Critical couplings of the finite-range well 1 − r⁶, from Birman–Schwinger traces

In the continuum in three dimensions, H = −∇² − g v(r) (ħ = 1, mass ½), with v(r) = 1 − r⁶ for r < 1 and v = 0 beyond. Bound states with ℓ = 0 appear at couplings g₁ < g₂ < …. Bound the first two from the sums Tₙ = Σⱼ gⱼ⁻ⁿ, then repeat for ℓ = 1 and for ℓ = 2.

Bounds are rounded outwards (lower ones down, upper ones up). Percentages come from the printed numbers.

At zero energy the radial function is f, with f″ + 2f′/r = −g v f and f(0) = 1. It joins 1/r at r = 1 when the Jost function D(g) = f(1) + f′(1) vanishes. In f = Σ(−g)ⁿfₙ, with f₀ = 1, the step from v fₙ to fₙ₊₁ turns r^p into r^(p+2)/((p + 2)(p + 3)). With D = Σ(−g)ⁿdₙ, so that dₙ₊₁ = ∫₀¹ r v fₙ dr:

v f₀ = 1 − r⁶
f₁ = r²/6 − r⁸/72
d₁ = 1/2 − 1/8 = 3/8 = 0.375
v f₁ = r²/6 − 13r⁸/72 + r¹⁴/72
f₂ = r⁴/120 − 13r¹⁰/7920 + r¹⁶/19584
d₂ = 1/24 − 13/720 + 1/1152 = 47/1920 ≈ 0.02447917
d₃ = 10075/15510528, d₄ ≈ 9.315581×10⁻⁶

Decimals are shown rounded, and later steps use unrounded values. D is the determinant Π(1 − g/gⱼ) of a positive kernel, so T₁ = d₁, T₂ = d₁T₁ − 2d₂, and so on by Newton's identities:

T₂ = 9/64 − 47/960 = 11/120 ≈ 0.09166667
T₃ = 11/320 − 47/5120 + 10075/5170176 = 2741/100980 ≈ 0.02714399
T₄ = 2741/269280 − 517/230400 + 10075/41361408 − 18653413/500597121024 ≈ 0.008141394

Positivity means Tₙ^(−1/n) < g₁ < Tₙ₋₁/Tₙ. By Bonferroni's inequalities, the first zero of D cut off at order n is a lower bound for odd n and an upper one for even n. A validated node count gives 3.329239 < g₁ < 3.329240, and brackets give each printed bound's relative error, from the middle of that interval.

n | Tₙ^(−1/n) | Tₙ₋₁/Tₙ | zero at order n
1 | 2.66 (20%) | none | 2.66 (20%)
2 | 3.302 (0.82%) | 4.10 (23%) | 3.44 (3.3%)
3 | 3.3274 (0.055%) | 3.378 (1.5%) | 3.3244 (0.15%)
4 | 3.32908 (0.0048%) | 3.3341 (0.15%) | 3.32939 (0.0045%)

Four traces also define a 2×2 Ritz problem, (T₁ − gT₂)(T₃ − gT₄) = (T₂ − gT₃)², or g² − 59.46543g + 187.0026 = 0. Its roots G₁ ≈ 3.33136 and G₂ ≈ 56.134 give g₁ ≤ 3.3314, 2.2 times closer than T₃/T₄, and g₂ ≤ 56.2. Taking G₂⁻⁴ ≈ 1.01×10⁻⁷ out of T₄ raises that trace's bound from 3.329088 to g₁ ≥ 3.329098, which removes 6.6% of its error. Taking G₁⁻² ≈ 0.090107 out of T₂ gives g₂ ≥ 25.3, which is 12% below the node count's g₂ ≈ 28.818.

For ℓ = 1, the divisor is (p + 2)(p + 5) and D = f(1) + f′(1)/3:
v f₀ = 1 − r⁶
f₁ = r²/10 − r⁸/88
d₁ = 1/6 − 1/24 = 1/8 = 0.125
v f₁ = r²/10 − 49r⁸/440 + r¹⁴/88
f₂ = r⁴/280 − 49r¹⁰/57200 + r¹⁶/26752
d₂ = 1/120 − 49/13200 + 1/4224 = 171/35200 ≈ 0.004857955
d₃ = 400721/4381977600, d₄ ≈ 1.014269×10⁻⁶
T₂ = 1/64 − 171/17600 = 13/2200 ≈ 0.005909091
T₃ = 13/17600 − 171/281600 + 400721/1460659200 = 463/1141140 ≈ 0.0004057346
T₄ ≈ 0.00005071683 − 0.00002870610 + 0.00001143094 − 4.057075×10⁻⁶ ≈ 0.00002938460
Then g² − 141.4816g + 1752.444 = 0, so 13.582 ≤ g₁ ≤ 13.72 and, from T₂, 41.0 ≤ g₂ ≤ 127.8.

For ℓ = 2, the divisor is (p + 2)(p + 7) and D = f(1) + f′(1)/5:
v f₀ = 1 − r⁶
f₁ = r²/14 − r⁸/104
d₁ = 1/10 − 1/40 = 3/40 = 0.075
v f₁ = r²/14 − 59r⁸/728 + r¹⁴/104
f₂ = r⁴/504 − 59r¹⁰/109200 + r¹⁶/34944
d₂ = 1/280 − 59/36400 + 1/8320 = 603/291200 ≈ 0.002070742
v f₂ = r⁴/504 − 827r¹⁰/327600 + 71r¹⁶/124800 − r²²/34944
f₃ = r⁶/33264 − 827r¹²/66830400 + 71r¹⁸/51667200 − r²⁴/24321024
d₃ = 1/15120 − 827/19656000 + 71/11232000 − 1/4193280 = 9481/314496000 ≈ 0.00003014665
d₄ ≈ 2.721764×10⁻⁷
T₂ = 9/1600 − 603/145600 = 27/18200 ≈ 0.001483516
T₃ = 81/728000 − 1809/11648000 + 9481/104832000 = 19/409500 ≈ 0.00004639805
T₄ ≈ 3.4798535×10⁻⁶ − 3.0719795×10⁻⁶ + 2.2609986×10⁻⁶ − 1.0887055×10⁻⁶ ≈ 1.580167×10⁻⁶
Then g² − 259.5285g + 6681.636 = 0, so 28.20 ≤ g₁ ≤ 28.99 and, from T₂, 58.4 ≤ g₂ ≤ 231.

In these two cases node counts give g₁ ≈ 13.599 and 28.332, and g₂ ≈ 51.643 and 78.724, so g₂/g₁ goes from 8.66 to 3.80 and 2.78. Bargmann's 1/T₁ now falls short of g₁ by 41% and 53%, and T₂^(−1/2) by 4.3% and 8.4%. These intervals don't order the second ℓ = 0 level and the first ℓ = 2 level, which the node count puts at g ≈ 28.818 and 28.332.